Density-matrix bounds for AsP as its bond stretches, (10e, 8o)

The bond length is set to r = 1.7, 1.99, 2.4, 2.9, 3.4, 4 and 5 Å. At each point H is the Coulomb Hamiltonian of 10 electrons in the 8 natural orbitals of a ¹A₁ CASSCF/def2-SVP solution, with 19 inner orbitals (10 a₁, 1 a₂, 4 b₁, 4 b₂) kept full. This finite model is defined by its integrals in double precision, and its lower bounds say nothing about the continuum.

Orbitals at 1.99 Å (C2v labels; main atomic weights):
1 (a₁): mainly s (σ); As 4s 54%, P 3s 42%
2 (a₁): mainly s (σ); P 3s 42%, As 4s 33%
3 (a₁): σ; P 3p 49%, As 4p 48%
4 (b₁), 5 (b₂): π; P 3p 50%, As 4p 49%
6 (b₁), 7 (b₂): π*; P 3p 49%, As 4p 50%
8 (a₁): σ*; As 4p 38%, P 3p 35%

E(r) is H's lowest singlet eigenvalue, in millihartree (mEh) from −2574.543 hartree. The correlation energy will mean its depth below Φ, the closed-shell determinant of these orbitals with most weight in that state. How do the lower bounds hold up along this path, and do MP2 or coupled cluster fall below them?

Energy bounds are rounded outwards (lower ones down, upper ones up), and MP2, CCSD and CCSD(T) energies towards E. The bounds' gaps, and the percentages that follow, come from the printed numbers, and are rounded up where marked ≤.

⟨H⟩ is linear in the one- and two-electron density matrices (the moments), so its minimum under conditions that every state obeys is a lower bound, here certified in interval arithmetic. The minimizing moments are called the optimum. With annihilators a, occupations n = a†a and their total N, ⟨B†B⟩ ≥ 0 for any linear combination B of monomials aa (D), a†a† (Q) or a†a (G). For aaa (T1) or a†aa (T2), the three-electron terms cancel in ⟨B†B + BB†⟩ ≥ 0. The moments are spin-invariant, and obey the sum rules ⟨X(N − 10)⟩ = ⟨XS_z⟩ = 0 for X = 1 or a†a.

Full CI gives the trial state Ψ (¹A₁), which is numerically exact, so the gaps below are the lower bounds' own slack.
r | natural occupations | weight of Φ | correlation energy | E ≤
1.7 Å | 1.99 1.99 1.98 1.95 1.95 0.06 0.06 0.02 | 0.93 | 69.3 | 5.146
1.99 Å | 1.99 1.99 1.97 1.91 1.91 0.10 0.10 0.03 | 0.89 | 95.4 | −95.468
2.4 Å | 1.99 1.99 1.94 1.77 1.77 0.24 0.24 0.07 | 0.76 | 146 | −59.58
2.9 Å | 2.00 1.99 1.78 1.39 1.39 0.61 0.61 0.23 | 0.41 | 233 | 0.151
3.4 Å | 2.00 2.00 1.48 1.14 1.14 0.86 0.86 0.52 | 0.18 | 330 | 21.425
4 Å | 2.00 2.00 1.23 1.04 1.04 0.96 0.96 0.77 | 0.10 | 420 | 27.522
5 Å | 2.00 2.00 1.06 1.01 1.01 0.99 0.99 0.94 | 0.07 | 506 | 29.228
At 2.9 Å, 3.4 Å, 4 Å and 5 Å, Φ is a poor reference. It may lie well above the Hartree–Fock determinant, which would make the relative gaps there look smaller.

Lower bounds, with each gap as a share of the correlation energy:
r | DQ | DQG | DQG+T1 | DQG+T1+T2
1.7 Å | −278 (409%) | −1.70 (9.9%) | 0.53 (6.7%) | 4.756 (0.56%)
1.99 Å | −534 (460%) | −104.73 (9.7%) | −102.14 (7.0%) | −96.361 (0.94%)
2.4 Å | −761 (480%) | −71.92 (8.5%) | −69.34 (6.7%) | −61.71 (1.5%)
2.9 Å | −963 (413%) | −11.74 (5.1%) | −7.52 (3.3%) | −1.680 (0.79%)
3.4 Å | −1108 (342%) | 15.33 (1.8%) | 18.89 (0.77%) | 21.077 (0.11%)
4 Å | −1233 (300%) | 25.854 (0.40%) | 27.054 (0.11%) | 27.493 (0.0069%)
5 Å | −1381 (279%) | 29.088 (0.028%) | 29.177 (0.010%) | 29.227 (≤ 0.00020%)
mean seconds | 0.1 | 0.2 | 0.5 | 2.6

Next is the DQG optimum, uncertified. An eigenvalue is the least value of a condition's mean square over B with coefficients of norm 1 (– if above −10⁻⁵).
r | DQG gap | largest difference from Ψ's occupations | T1 eigenvalue | T2 eigenvalue | gap closed by T1
1.7 Å | 6.846 | 0.012 | −0.0062 | −0.0093 | 33%
1.99 Å | 9.262 | 0.020 | −0.0073 | −0.011 | 28%
2.4 Å | 12.34 | 0.013 | −0.016 | −0.024 | 21%
2.9 Å | 11.891 | 0.025 | −0.023 | −0.050 | 35%
3.4 Å | 6.095 | 0.067 | −0.056 | −0.072 | 58%
4 Å | 1.668 | 0.057 | −0.066 | −0.089 | 72%
5 Å | 0.140 | 0.018 | −0.072 | −0.11 | 64%

At 1.99 Å, Ψ has the leading weights |22222000⟩ 0.890, |22211110⟩ 0.025, |22202200⟩ 0.024 (digits are occupations of that point's natural orbitals, in order). The DQG optimum violates T2, for example on orbitals 4, 5 [π] and 7 [π*]. Take B₁ = a†₄↑a₇↑a₅↑ and B₂ = a†₄↓a₇↓a₅↑ (braces are anticommutators).
rounded mean of | Ψ | DQG
{B₁†, B₁} = (1−n₄↑)n₅↑n₇↑ + n₄↑(1−n₅↑)(1−n₇↑) = n₄↑ − n₄↑n₅↑ − n₄↑n₇↑ + n₅↑n₇↑ | 0.0064 | 0.0073
{B₂†, B₂} = (1−n₄↓)n₅↑n₇↓ + n₄↓(1−n₅↑)(1−n₇↓) | 0.0091 | 0.0039
{B₁†, B₂} = −[n₅↑ + (1−n₅↑)]a†₄↓a†₇↑a₇↓a₄↑ = −a†₄↓a†₇↑a₇↓a₄↑ | −0.0042 | −0.0076
In the last column the cross term's size exceeds the Cauchy–Schwarz limit √(0.0073×0.0039) = 0.0053. For B = B₁ + B₂, ⟨B†B + BB†⟩ = 0.0073 + 0.0039 − 2×0.0076 = −0.0040, against 0.0071 in Ψ. Alone, this 2×2 block gives E ≥ −104.69, closing 0.4% of the gap.

That optimum also violates T1, for example on orbitals 2 [mainly s (σ)], 4 [π] and 6 [π*]. Take B₁ = a₄↑a₂↓a₂↑ and B₂ = a₆↓a₆↑a₄↑.
rounded mean of | Ψ | DQG
{B₁†, B₁} = n₂↑n₂↓n₄↑ + (1−n₂↑)(1−n₂↓)(1−n₄↑) = 1 − n₂↑ − n₂↓ − n₄↑ + n₂↑n₂↓ + n₂↑n₄↑ + n₂↓n₄↑ | 0.9468 | 0.9449
{B₂†, B₂} = n₄↑n₆↑n₆↓ + (1−n₄↑)(1−n₆↑)(1−n₆↓) | 0.0048 | 0.0028
{B₁†, B₂} = [n₄↑ + (1−n₄↑)]a†₂↑a†₂↓a₆↓a₆↑ = a†₂↑a†₂↓a₆↓a₆↑ | −0.0515 | −0.0602
In the last column the cross term's size exceeds the Cauchy–Schwarz limit √(0.9449×0.0028) = 0.0514. For B = B₁ + 12B₂, ⟨B†B + BB†⟩ = 0.9449 + 144×0.0028 − 24×0.0602 = −0.0967, against 0.4020 in Ψ. Alone, this 2×2 block gains next to nothing.

At 2.4 Å, where the DQG gap is largest in mEh, Ψ has the leading weights |22222000⟩ 0.757, |22202200⟩ 0.060, |22220020⟩ 0.060. The DQG optimum violates T2, for example on orbitals 4, 5 [π] and 6, 7 [π*]. Take B₁ = a†₇↓a₇↑a₆↑ and B₂ = a†₄↓a₇↑a₅↑.
rounded mean of | Ψ | DQG
{B₁†, B₁} = n₆↑n₇↑(1−n₇↓) + (1−n₆↑)(1−n₇↑)n₇↓ = n₇↓ + n₆↑n₇↑ − n₆↑n₇↓ − n₇↑n₇↓ | 0.010 | 0.004
{B₂†, B₂} = (1−n₄↓)n₅↑n₇↑ + n₄↓(1−n₅↑)(1−n₇↑) | 0.003 | −0.001
{B₁†, B₂} = [n₇↑ + (1−n₇↑)]a†₄↓a†₆↑a₇↓a₅↑ = a†₄↓a†₆↑a₇↓a₅↑ | 0.000 | 0.008
The last column's −0.001 for B₂ is already impossible, and the cross term makes it worse. For B = B₁ − B₂, ⟨B†B + BB†⟩ = 0.004 − 0.001 − 2×0.008 = −0.013, against 0.013 in Ψ. Alone, this 2×2 block gives E ≥ −71.83, closing 0.7% of the gap.

That optimum also violates T1, for example on orbitals 4, 5 [π] and 6, 7 [π*]. Take B₁ = a₇↑a₆↑a₅↓ and B₂ = a₆↓a₆↑a₄↑.
rounded mean of | Ψ | DQG
{B₁†, B₁} = n₅↓n₆↑n₇↑ + (1−n₅↓)(1−n₆↑)(1−n₇↑) = 1 − n₅↓ − n₆↑ − n₇↑ + n₅↓n₆↑ + n₅↓n₇↑ + n₆↑n₇↑ | 0.008 | 0.003
{B₂†, B₂} = n₄↑n₆↑n₆↓ + (1−n₄↑)(1−n₆↑)(1−n₆↓) | 0.004 | 0.001
{B₁†, B₂} = [n₆↑ + (1−n₆↑)]a†₅↓a†₇↑a₆↓a₄↑ = a†₅↓a†₇↑a₆↓a₄↑ | 0.000 | 0.008
In the last column the cross term's size exceeds the Cauchy–Schwarz limit √(0.003×0.001) = 0.002. For B = B₁ − B₂, ⟨B†B + BB†⟩ = 0.003 + 0.001 − 2×0.008 = −0.012, against 0.012 in Ψ. Alone, this 2×2 block gives E ≥ −71.87, closing 0.4% of the gap.

At 5 Å, Ψ has the leading weights |22211110⟩ 0.091, |22112101⟩ 0.084, |22121011⟩ 0.084. The DQG optimum violates T1, for example on orbitals 3 [σ], 4 [π], 6 [π*] and 8 [σ*]. Take B₁ = a₆↑a₃↓a₃↑ and B₂ = a₈↑a₄↓a₃↑.
rounded mean of | Ψ | DQG
{B₁†, B₁} = n₃↑n₃↓n₆↑ + (1−n₃↑)(1−n₃↓)(1−n₆↑) = 1 − n₃↑ − n₃↓ − n₆↑ + n₃↑n₃↓ + n₃↑n₆↑ + n₃↓n₆↑ | 0.334 | 0.484
{B₂†, B₂} = n₃↑n₄↓n₈↑ + (1−n₃↑)(1−n₄↓)(1−n₈↑) | 0.166 | 0.026
{B₁†, B₂} = [n₃↑ + (1−n₃↑)]a†₃↓a†₆↑a₈↑a₄↓ = a†₃↓a†₆↑a₈↑a₄↓ | −0.222 | −0.179
In the last column the cross term's size exceeds the Cauchy–Schwarz limit √(0.484×0.026) = 0.112. For B = B₁ + 2B₂, ⟨B†B + BB†⟩ = 0.484 + 4×0.026 − 4×0.179 = −0.128, against 0.110 in Ψ. Alone, this 2×2 block, the better of two tried, gives E ≥ 29.102, closing 10% of the gap.

MP2, CCSD (iterated from the CISD amplitudes) and CCSD(T) are floating-point values for the same H, on the restricted Hartree–Fock solution that Φ relaxes to. A value below a lower bound is marked with the first rung that shows it. A – means that the method was not run, the reference being too poor, or did not converge. Unmarked values lie above E.
r | HOMO–LUMO gap (hartree) | MP2 | CCSD | CCSD(T)
1.7 Å | 0.52 | 14.9 | 6.46 | 5.72
1.99 Å | 0.42 | −87.7 | −92.8 | −93.93
2.4 Å | – | – | – | –
2.9 Å | 0.28 | 137.5 | 14.0 | −58.0 < DQG
3.4 Å | 0.27 | 200.3 | – | –
4 Å | 0.14 | 228.5 | – | –
5 Å | 0.10 | 233.7 | 170.5 | 170.1
CCSD(T) is below this H's exact energy at 2.9 Å, by at least −1.680 − (−58.0) = 56.32 mEh (24% of the correlation energy).

One point's lower bound and another's upper bound enclose E(5 Å) − E(1.99 Å), which the trial energies put at 124.696.
conditions | at least | at most | width over that
DQG | 29.088 − (−95.468) = 124.556 | 29.228 − (−104.73) = 133.958 | 7.5%
DQG+T1 | 29.177 − (−95.468) = 124.645 | 29.228 − (−102.14) = 131.368 | 5.4%
DQG+T1+T2 | 29.227 − (−95.468) = 124.695 | 29.228 − (−96.361) = 125.589 | 0.72%
DQG proves that 1.99 Å is the lowest of these points in this orbital space, whereas DQ cannot rule out 1.7 Å, 2.4 Å, 2.9 Å, 3.4 Å, 4 Å or 5 Å.